Hydrogen in a lens-shaped cavity and an electric field

Hard paraboloids keep an electron to r + z < 3 and r − z < 4, with H = −½∇² − 1/r + 0.2z, in atomic units. Enclose E, the lowest level with L_z = 2, in the 3D continuum.

Bounds are rounded outwards (lower ones down, upper ones up), as are the least and greatest ratios before they are added. Gaps come from the printed numbers.

The cavity runs from z = −2 to 1.5, so the free atom gives E ≥ −1/18 − 0.4.

With ξ = r + z, η = r − z and ψ = (x + iy)² f(ξ)g(η), r(H − ε)ψ/ψ = α(ξ) + β(η) − 1, where
  αf = −ξf″ − 3f′ + (0.05ξ² − ½εξ)f,
  βg = −ηg″ − 3g′ + (−0.05η² − ½εη)g.
For positive f and g that vanish at the wall, min α + min β ≥ 1 proves E ≥ ε, and max α + max β ≤ 1 proves E ≤ ε, since (H − ε)ψ/ψ then has one sign (Barta). Put ξ = 3t in f and η = 4t in g, with derivatives in t from now on. When a quotient's numerator and denominator are expanded in t^j(1 − t)^(n − j), it is a weighted mean of the ratios of their coefficients.

At ε = 1.6:
  αf = −(1/3)t f″ − f′ − (2.4t − 0.45t²)f, and a finite α needs f″(1) = −3f′(1),
  f = (1 − t)(5 − 2t − 2t² + t³) = 5 − 7t + 3t³ − t⁴,
  α = (7 − 5t − 0.95t² + 3.9t³ − 3.3t⁴ + 0.45t⁵)/(5 − 2t − 2t² + t³),
  with ratios 7/5 ≈ 1.400, 30/23 ≈ 1.304, 49.05/40 ≈ 1.226, 41.05/33 ≈ 1.244, 16.65/13 ≈ 1.281, 2.1/2 ≈ 1.050.
  βg = −0.25t g″ − 0.75g′ − (3.2t + 0.8t²)g, and a finite β needs g″(1) = −3g′(1),
  g = (1 − t)(7 + 7t − 4t² − 8t³ + 4t⁴) = 7 − 11t² − 4t³ + 12t⁴ − 4t⁵,
  β = (−0.4t + 9t² − 27.8t³ + 28.8t⁴ − 6.4t⁵ − 3.2t⁶)/(7 + 7t − 4t² − 8t³ + 4t⁴),
  with ratios 0/7 ≈ 0.000, −0.4/49 ≈ −0.008, 7/136 ≈ 0.051, 4.2/186 ≈ 0.023, −4.6/131 ≈ −0.035, 1.8/45 ≈ 0.040, 0/6 ≈ 0.000.
Since 1.05 − 0.04 > 1, E ≥ 1.6.

At ε = 2:
  αf = −(1/3)t f″ − f′ − (3t − 0.45t²)f,
  f = (1 − t)(4 + t − 5t² + 2t³) = 4 − 3t − 6t² + 7t³ − 2t⁴,
  α = (3 + 7t − 17.2t² + 15.45t³ − 8.25t⁴ + 0.9t⁵)/(4 + t − 5t² + 2t³),
  with ratios 3/4 ≈ 0.750, 22/21 ≈ 1.048, 40.8/39 ≈ 1.046, 35.85/33 ≈ 1.086, 14.05/13 ≈ 1.081, 0.9/2 ≈ 0.450.
  βg = −0.25t g″ − 0.75g′ − (4t + 0.8t²)g,
  g = (1 − t)(2 + 3t − 2t² − 2t³ + t⁴) = 2 + t − 5t² + 3t⁴ − t⁵,
  β = (−0.75 + 1.25t − 4.35t² − 3.15t³ + 9.6t⁴ − 2.4t⁵ − 0.8t⁶)/(2 + 3t − 2t² − 2t³ + t⁴),
  with ratios −0.75/2 ≈ −0.375, −3.25/15 ≈ −0.217, −9.35/43 ≈ −0.217, −23.05/60 ≈ −0.384, −24.7/43 ≈ −0.574, −8.3/15 ≈ −0.553, −0.6/2 ≈ −0.300.
Since 1.09 − 0.21 < 1, E ≤ 2.

Polynomials fitted to flatten α and β do better, and are checked exactly. Numerical solutions guide the fits and each ε. The ranges are taken at ε ≈ E, and gaps are relative to the rise 1.83 above the free level. Degree 2 gave no enclosure.
degree | range of α | range of β | lower | upper | relative gap | seconds
3 | 0.65 | 0.83 | 1.6 | 2.7 | 0.60 | 0.1
4 | 0.054 | 0.31 | 1.65 | 1.91 | 0.14 | 0.2
6 | 0.0015 | 0.011 | 1.7680 | 1.7759 | 0.0043 | 0.1
8 | 1.9e-5 | 1.8e-4 | 1.77184 | 1.77197 | 7.1e-5 | 0.1
11 | 5.0e-9 | 2.5e-7 | 1.77190459 | 1.77190475 | 8.7e-8 | 0.2
15 | 1.2e-13 | 8.4e-12 | 1.7719046687415 | 1.7719046687489 | 4.0e-12 | 0.2
α and β approach the separation constants 1.157 and −0.157 (uncertified).

Varying the limit on r + z:
limit on r + z | lower | upper
2.1 | 2.614262 | 2.614263
2.7 | 1.988032 | 1.988033
3 | 1.771904 | 1.771905
4.2 | 1.241866 | 1.241867